Dicke model of 20 + 5 + 2 qubits with a diamagnetic term

Qubits with Pauli matrices X, Y, Z form groups of N = 20, 5 and 2, and Σₛ sums over group s. They couple to an untruncated mode through q = a + a† and yₛ = ΣₛXᵢ/√Nₛ. In units of a's quantum,
H = a†a + 0.5Σ₁Zᵢ + 0.75Σ₂Zᵢ + Σ₃Zᵢ + 0.25q² + 0.3qy₁ + 0.4qy₂ + 0.2qy₃.
Enclose the ground energy E over all spin sectors, and ⟨q²⟩.

Bounds and percentage ranges are rounded outwards (lower ends down, upper ends up), and product states' energies are rounded up. Gaps and percentage errors come from the printed numbers.

With |A|² = A†A, a†a = |a − a†|²/4 + q²/4 − 1/2, so the commuting coordinates x = (q, y₁, y₂, y₃) have the potential xᵀKx/4, with K = [2, 0.6, 0.8, 0.4; 0.6, 0, 0, 0; 0.8, 0, 0, 0; 0.4, 0, 0, 0]. The qubits' splittings are Δ = 1, 1.5, 2. If each group were an oscillator (Holstein–Primakoff), the squared frequencies would be the eigenvalues of diag(1, 1, 1.5, 2)(K + diag(0, 1, 1.5, 2)), so z⁴ − 9.25z³ + 28.11z² − 31.41z + 10.2 = 0 and z ≈ 0.548, 1.46, 3.05, 4.20. The unrounded roots estimate E as (Σ√z − 5.5)/2 − 15.75 ≈ −15.62931. A product state with ⟨X⟩ = 0, 0, 0, and each mode in its best Gaussian state, gives E ≤ −15.54289. Ritz's method on 1638 permutation-symmetric states about it gives E ≤ −15.62828, a gain of C ≈ 0.0854.

From below, subtract |A|²/4 for one operator A on each mode and each qubit, as if the ground state were a Gaussian in x.
For a: A = (a − a†) + 1.331q + 0.269y₁ + 0.292y₂ + 0.123y₃. Its commutator leaves (1.331 − 1)/2 = 0.1655.
For a qubit of group 1: A = −icY + 1.003(X − y₁/√20) + (0.268q + 0.964y₁ − 0.033y₂ − 0.011y₃)/√20. Its own X has the weight 1.003 + (0.964 − 1.003)/20 = 1.00105, so c = 1/1.00105 ≈ 0.998951 makes the commutator supply 0.5Z. In the sum over the group, Σ(X − y/√N)² = N − y² and its cross terms cancel, so the group costs 20(c² + 1.003²)/4 ≤ 10.01957.
For a qubit of group 2: A = −icY + 1.238(X − y₂/√5) + (0.353q − 0.039y₁ + 1.201y₂ − 0.013y₃)/√5. Its own X has the weight 1.238 + (1.201 − 1.238)/5 = 1.2306, so c = 1.5/1.2306 ≈ 1.218918, and the cost is 5(c² + 1.238²)/4 ≤ 3.77301.
For a qubit of group 3: A = −icY + 1.421(X − y₃/√2) + (0.173q − 0.016y₁ − 0.015y₂ + 1.414y₃)/√2. Its own X has the weight 1.421 + (1.414 − 1.421)/2 = 1.4175, so c = 2/1.4175 ≈ 1.41093, and the cost is 2(c² + 1.421²)/4 ≤ 2.00499.
Let W's rows be the linear forms in x that end each A. What is left of K is
K + diag(0, 1.003², 1.238², 1.421²) − WᵀW = [0.002077, 0.000144, −0.001166, −0.000798; 0.000144, 0.002575, −0.000137, −0.000366; −0.001166, −0.000137, 0.003665, 0.000544; −0.000798, −0.000366, 0.000544, 0.004426].
That is positive semidefinite, with the nonzero pivots 0.0021, 0.0026, 0.0030, 0.0041, so E ≥ 0.1655 − 10.01957 − 3.77301 − 2.00499 = −15.63207.

With more digits, and with parts of W left out:
restriction | lower bound | gap/C | time
no x in the mode's A (adiabatic) | −16.251 | 7.3 | 20 ms
W diagonal | −16.514 | 10 | 20 ms
no q in the qubits' A | −15.706 | 0.91 | 20 ms
no y in the mode's A | −15.716 | 1.0 | 20 ms
no restriction | −15.62860 | 0.0037 | 20 ms
The oscillator estimate is too low by 0.83% to 1.3% of C.

Re-optimized squares give H + 0.01q² ≥ −15.61997 and H − 0.01q² ≥ −15.63737. Subtracting E ≤ −15.62828 and dividing shows 0.831 ≤ ⟨q²⟩ ≤ 0.909 in the ground state, where a's vacuum has 1.

With one thing changed, and C taken afresh in each row:
change | product state's ⟨X⟩ | its energy | oscillator estimate | E | gap/C
mode–qubit couplings × 0.25 | 0, 0, 0 | −15.5428932 | −15.5475239 | [−15.5475232, −15.5475218] | 3.0e-4
× 0.5 | 0, 0, 0 | −15.542893 | −15.561912 | [−15.561886, −15.561874] | 6.3e-4
× 0.75 | 0, 0, 0 | −15.542893 | −15.587800 | [−15.587636, −15.587570] | 0.0015
× 1.5 | 0, 0, 0 | −15.542 | −15.864 | [−15.825, −15.811] | 0.052
× 2 | 0.728, 0.884, 0.746 | −17.561 | unstable | [−17.844, −17.651] | 2.1
each N × 4 | 0, 0, 0 | −62.792893 | −62.879313 | [−62.879131, −62.879045] | 0.0010
each N × 20 | 0, 0, 0 | −314.792893 | −314.879313 | [−314.879277, −314.879258] | 2.2e-4